Bounds from concavity in the Kondo lattice model on the square lattice at n = 1

Spin-½ electrons move on an infinite two-dimensional lattice. Each site i also has a localized spin ½, labelled i′. The bond vectors, in the lattice basis, are (1,0), (0,1). Each site has four bonds.

  H = −Σ_bonds t T_ij + Σ_sites J_K S_i·S_i′,

with T_ij = Σ_σ (c†_iσ c_jσ + h.c.) and S_i the spin at i. Here t = 1 and J_K = −2. There is n = 1 electron per site, and e is the ground-state energy per site. What do energy bounds at other values of J_K prove about w = ⟨∂H/∂J_K⟩ per site, in any ground state at J_K = −2?

Bounds on e and w are rounded outwards (lower ones down, upper ones up), and a tiny safety margin can shift even round values. Gaps come from the printed numbers.

Here w = ⟨S_i·S_i′⟩, averaged over equivalent terms. The ground state at J_K = −2 is a trial state at any other J_K, so e(J_K) ≤ e(−2) + (J_K + 2)w. A lower bound at a larger J_K therefore limits w from below, and one at a smaller J_K from above.

Lower bounds come from Anderson's argument. In a symmetry-averaged state equivalent terms have equal means, so one cell of H has the same mean as any cluster operator h with the same total coefficient for each type of term. That mean is at least the lowest level of h over all particle numbers. The coefficients are optimized on the sites 00 01 10, and then on 01 10 11 12 21, there with T_ij and S_i·S_j allowed on further pairs, in 1 s a point. Sites are named by position, so 10 is the site at (1,0). Upper bounds are from mean-field states or strips in matrix-product states of bond dimension up to 64. The gap between the two is given relative to the energy that the upper bound gains over uncorrelated sites, filled at random so as to minimize just the on-site terms.

At J_K = −2, with sites numbered from 1 as listed, the coefficients on three sites round to
  h = −2(T_12 + T_13)/2 − 2 S_1·S_1′.
With 0, 1, 2, … electrons the lowest levels are about 0.00, −1.69, −2.926, −2.926, −2.926, −1.69, 0.00. The proved minimum gives e ≥ −2.9256 ≥ −2.926.

At J_K = −4, the coefficients on three sites round to
  h = −2(T_12 + T_13)/2 − 4 S_1·S_1′.
The levels are about 0.00, −2.00, −3.136, −3.136, −3.136, −2.00, 0.00. The proved minimum gives e ≥ −3.1356 ≥ −3.136.

The table's other lower bounds, including all those on 5 sites, come from separate certificates that are not shown. Unless stated otherwise, what follows uses the better lower bound in each row.
J_K | lower bound, 3 sites | lower bound, 5 sites | upper bound | uncorrelated sites | gap
−8 | −3.712 | −3.029 | – | – | –
−6 | −3.405 | −2.681 | – | – | –
−4 | −3.136 | −2.373 | −2.025 | −1.000 | 34%
−3 | −3.022 | −2.239 | – | – | –
−2 | −2.926 | −2.124 | −1.760 | −0.500 | 29%
−1.5 | −2.888 | −2.077 | – | – | –
−1 | −2.857 | −2.038 | −1.666 | −0.250 | 26%
−0.5 | −2.837 | −2.011 | – | – | –
0 | −2.829 | −2.001 | – | – | –

The chords from J_K = −2 are:
  to −8: w ≤ (−1.760 + 3.029)/6 ≤ 0.212
  to −6: w ≤ (−1.760 + 2.681)/4 ≤ 0.231
  to −4: w ≤ (−1.760 + 2.373)/2 ≤ 0.307
  to −3: w ≤ (−1.760 + 2.239) ≤ 0.479
  to −1.5: w ≥ (−2.077 + 1.760)/0.5 ≥ −0.634
  to −1: w ≥ (−2.038 + 1.760) ≥ −0.278
  to −0.5: w ≥ (−2.011 + 1.760)/1.5 ≥ −0.168
  to 0: w ≥ (−2.001 + 1.760)/2 ≥ −0.121
So −0.121 ≤ w ≤ 0.212, from J_K = 0 and −8. The trial state has 0.109 (uncertified). With three sites the range is −0.535 to 0.326. The short chord to −1.5 is not the best, and over so small a step the gap 0.364 amounts to 0.73 in w.

At J_K = −4 the best chords go to 0 and −8: w ≥ (−2.001 + 2.025)/4 ≥ 0.006 and w ≤ (−2.025 + 3.029)/4 ≤ 0.251, against 0.152 in the trial state.
At J_K = −1 the best chords go to 0 and −8: w ≥ (−2.001 + 1.666) ≥ −0.335 and w ≤ (−1.666 + 3.029)/7 ≤ 0.195, against 0.075 in the trial state.
These two ranges overlap, so they do not prove that w changes at all. Concavity also fills in the table: e(−1.75) is at least the average of −2.124 and −2.077, so at least −2.101, and at most −1.760 + 0.25 × (0.212) ≤ −1.707.